Lehmann's bounds on two ¹Σ⁺ levels of NeF¹⁷⁺ at R = 0.2 bohr

Two electrons move in the continuum around fixed nuclei: Ne and F are a distance R apart, where R = 0.2. In atomic units Ĥ = h₁ + h₂ + 1/r₁₂, with h = −∇²/2 − 10/r_Ne − 9/r_F. Energies omit the nuclear repulsion, 90/0.2 = 450. The point group is C∞v, of whose rotations about the z axis only multiples of 45° are used to sort the states. In the sector ¹Σ⁺ (totally symmetric), the levels are E₀ ≤ E₁ ≤ …, with each multiplet counted once. Enclose the lowest few together.

Energy bounds are rounded outwards (lower ones and ρ down, upper ones up), and certified gaps are rounded up. The height above E₀ and its percentage come from the printed bounds.

The states of h below −14.9 are counted by the eigenvalues above 1 of its Birman–Schwinger kernel. Expanding that in 1300 Sturmians, with a bound on the rest, shows that eigenvalue number 15 is at most 0.915, so there are only 14: 6×σ + 3×π + δ. Gaussian orbitals |i⟩ approximate those, and 3×σ + 2×π more allow for correlation. Bounds on their residuals prove h ≥ Σ eᵢ|i⟩⟨i| − 14.9(1 − P), where P projects on all 21. These are the main ones used below, with their radius about the centre of charge, their mean inverse distance from each kind of centre (which shows where they sit) and their e:

orbital | √⟨r²⟩ | ⟨1/r_Ne⟩ | ⟨1/r_F⟩ | e
1σ | 0.158 | 8.98 | 7.71 | −102.162
2σ | 0.231 | 6.67 | 7.22 | −59.458
3σ | 0.463 | 3.10 | 2.92 | −33.077
4σ | 0.62 | 2.43 | 2.52 | −22.981
5σ | 0.55 | 2.35 | 2.36 | −21.140
6σ | 0.93 | 1.57 | 1.51 | −16.212

Without repulsion a configuration has its bare energy, the sum of its e. A state with an electron outside P is only known to lie above −102.162 − 14.9 = −117.062, a ceiling on every bound from these orbitals. Bazley's projection restores part of the repulsion: by Cauchy–Schwarz, 1/r₁₂ is at least the operator that is (Q r₁₂ Q)⁻¹ on a set Q of configurations and 0 elsewhere, so that replacement lowers every level.

Alone in Q, a configuration is lifted by 1/⟨r₁₂⟩, which is less than its true ⟨1/r₁₂⟩, while the others stay at their bare energies. The lowest few are:

sector | configuration | bare | ⟨r₁₂⟩ | bare + 1/⟨r₁₂⟩ | ⟨1/r₁₂⟩
¹Σ⁺ | (1σ)² | −102.162 − 102.162 = −204.324 | 0.2028 | −199.39 | 6.50
¹Σ⁺ | 1σ 2σ | −102.162 − 59.458 = −161.620 | 0.2116 | −156.89 | 6.53
¹Σ⁺ | 1σ 3σ | −102.162 − 33.077 = −135.239 | 0.4508 | −133.02 | 3.05
¹Σ⁺ | 1σ 4σ | −102.162 − 22.981 = −125.143 | 0.5985 | −123.47 | 2.31
¹Σ⁺ | 1σ 5σ | −102.162 − 21.140 = −123.302 | 0.5324 | −121.42 | 2.35
¹Σ⁺ | (2σ)² | −59.458 − 59.458 = −118.916 | 0.2920 | −115.49 | 4.85
¹Σ⁺ | 1σ 6σ | −102.162 − 16.212 = −118.374 | 0.8897 | −117.25 | 1.55

That projection supplies a ρ ≤ Eₙ. Take the lowest n Ritz functions ψ of K correlated Gaussians, with upper bounds λ and residuals r = (Ĥ − λ)ψ. If their matrix of (Ĥ − x)(Ĥ − ρ) has k negative eigenvalues, then at least k levels lie between x and ρ, so Eₙ₋ₖ > x. That is Lehmann's bound. Even with half its kinetic energy, h is certified to stay above −153. So with T the electrons' kinetic energy and any s > 0, Ĥ + c ≥ (T + s)/2 for c = 306 + s/2. Dividing the product by Ĥ + c gives a weighted bound, in which (ρ + c)μ takes the place of ‖r‖² when x is near λ, for a certified μ ≥ 2⟨r|(T + s)⁻¹|r⟩. For comparison, "one by one" estimates the gap from applying that to single functions from the top down, each taking as its ρ the better of the result for the level above and Bazley's bound on it.

¹Σ⁺ has 9·10/2 (σ⊗σ) + 5·6/2 (π⊗π) + 1·2/2 (δ⊗δ) = 61 configurations. With Q made from the lowest orbitals:

orbitals | size of Q | E₀ ≥ | E₁ ≥ | E₂ ≥
1 | 1 | −199.394 | −161.620 | −135.239
2 | 3 | −199.231 | −156.882 | −135.239
4 | 4 | −199.191 | −156.882 | −135.239
5 | 7 | −199.065 | −156.877 | −132.910
7 | 16 | −199.035 | −156.680 | −132.889
14 | 28 | −198.987 | −156.667 | −132.786
17 | 39 | −198.888 | −156.159 | −132.755
21 | 61 | −198.434 | −155.857 | −132.421

Take n = 2, ρ = −132.43, s = 50 and c = 331. In brackets is each Ritz value's gap to its weighted lower bound, with both rounded outwards:

K | λ₀ | λ₁ | seconds
8 | −196.762 (7.705) | −153.754 (22.777) | 0.4
16 | −197.683 (1.944) | −154.878 (6.881) | 0.8
32 | −197.891 (0.315) | −155.182 (1.361) | 1.6
64 | −197.926 (0.039) | −155.244 (0.163) | 4.1
128 | −197.9304 (0.0033) | −155.251 (0.015) | 12
256 | −197.93075 (0.00032) | −155.2515 (0.0014) | 39

At K = 256, the certified gaps compare with the estimates from the matrix's diagonal alone:

level | ‖r‖²/(ρ − λ) | unweighted gap | μ(ρ + c)/(ρ − λ) | weighted gap | one by one
E₀ | 92.8/65.50075 ≈ 1.4 | 1.5 | 0.000102·198.57/65.50075 ≈ 0.00031 | 0.00032 | 0.00042
E₁ | 77.9/22.8215 ≈ 3.4 | 3.5 | 0.000150·198.57/22.8215 ≈ 0.0013 | 0.0014 | 0.0013

level | leading configurations (uncertified) | best enclosure | height above E₀
E₀ | (1σ)² over 99% | [−197.93107, −197.93075] | —
E₁ | 1σ 2σ over 99% | [−155.2529, −155.2515] | [42.67785, 42.67957] (±0.0020%)